The critical coupling of a confined well on the line

(a) A particle on the line is kept in |x| < 1, with ∂ψ/∂n = −4ψ at |x| = 1. It has H = p² − λv, with ħ = 1 and v = x². Enclose the coupling λ₁ above which it has a negative level.
(b) Enclose the coupling λ₁ above which it has a negative level among odd states. The rest is as in (a).

Bounds are rounded outwards (lower ones down, upper ones up), and β is rounded up. Gaps and percentages come from the rounded numbers as printed.

(a) The lowest state f is even, so work on 0 < x < 1. The wall sets f′(1) = −4f(1). Let G invert f ↦ −f″; here Gxⁿ = ((n + 6)/4 − xⁿ⁺²)/((n + 1)(n + 2)). Then 1/λ₁ is the top eigenvalue of the positive Birman–Schwinger operator K = Gv. The trace of K is (Gv)(0) = 1/6, so λ₁ ≥ 6.

For f > 0 and g = Kf, −g″ = vf, so Barta's inequality and the Rayleigh quotient of g give inf f/g ≤ λ₁ ≤ ∫vfg/∫vg². Integrals use ∫xⁿ = 1/(n + 1) with the weight.

With f = 1, vf = x² and g = (1/12)h, where h = 2 − x⁴.
  (2 − x⁴)(f/g − 6) = 6x⁴ ≥ 0
  ∫vfh = 2/3 − 1/7 = 11/21
  ∫vh² = 4/3 − 4/7 + 1/11 = 197/231
So λ₁ ≥ 6 and λ₁ ≤ 12·(11/21)/(197/231) = 1452/197 < 7.37056.

With f = 2 − x⁴, vf = 2x² − x⁶ and g = (1/168)h, where h = 47 − 28x⁴ + 3x⁸.
  (47 − 28x⁴ + 3x⁸)(f/g − 336/47) = 1512x⁴/47 − 1008x⁸/47 = x⁴(1 − x²)(1008/47 + 1008x²/47) + 504x⁴/47 ≥ 0
  ∫vfh = 94/3 − 103/7 + 34/11 − 1/5 = 22534/1155
  ∫vh² = 2209/3 − 376 + 1066/11 − 56/5 + 9/19 = 1399828/3135
So λ₁ ≥ 336/47 > 7.14893 and λ₁ ≤ 168·(22534/1155)/(1399828/3135) < 7.34055.

By the trace, K's other eigenvalues are at most 1/6 − 349957/2568876 ≤ 0.031 = β. This f has ∫vf² = 4/3 − 4/7 + 1/11 = 197/231, and Temple's inequality for K gives λ₁ ≥ (∫vfg − β∫vf²)/(∫vg² − β∫vfg) = (11267/97020 − 0.031·(197/231))/(349957/22120560 − 0.031·(11267/97020)) > 7.33965.

So 7.33965 ≤ λ₁ ≤ 7.34055, a gap of 0.012% of λ₁ itself. Numerically (uncertified) λ₁ ≈ 7.340154. On the same scale the lower bounds 6.00000, 6.00000, 7.14893 and 7.33965 miss it by 18%, 18%, 2.6% and 0.0069%, and the upper bounds 7.37056 and 7.34055 by 0.41% and 0.0054%.

(b) Writing ψ = xf(|x|) makes f a radial function in 3 dimensions, with ∇²f = f″ + 2f′/x and weight x². Below, x stands for |x|. The wall sets f′(1) = −5f(1). Let G invert f ↦ −∇²f; here Gxⁿ = ((n + 7)/5 − xⁿ⁺²)/((n + 2)(n + 3)). The trace of K is (Gv)(0) = 9/100, so λ₁ ≥ 100/9 > 11.11.

For f > 0 and g = Kf, −∇²g = vf, so Barta's inequality and the Rayleigh quotient of g give inf f/g ≤ λ₁ ≤ ∫vfg/∫vg². Integrals use ∫xⁿ = 1/(n + 3) with the weight.

With f = 1, vf = x² and g = (1/100)h, where h = 9 − 5x⁴.
  (9 − 5x⁴)(f/g − 100/9) = 500x⁴/9 ≥ 0
  ∫vfh = 9/5 − 5/9 = 56/45
  ∫vh² = 81/5 − 10 + 25/13 = 528/65
So λ₁ ≥ 100/9 > 11.11 and λ₁ ≤ 100·(56/45)/(528/65) = 4550/297 < 15.32.

By the trace, K's other eigenvalues are at most 9/100 − 297/4550 ≤ 0.025 = β. This f has ∫vf² = 1/5, and Temple's inequality for K gives λ₁ ≥ (∫vfg − β∫vf²)/(∫vg² − β∫vfg) = (14/1125 − 0.025·(1/5))/(33/40625 − 0.025·(14/1125)) = 21775/1466 > 14.85.

So 14.85 ≤ λ₁ ≤ 15.32, a gap of 3.1% of λ₁ itself. Numerically (uncertified) λ₁ ≈ 15.189. On the same scale the lower bounds 11.11, 11.11 and 14.85 miss it by 27%, 27% and 2.2%, and the upper by 0.86%.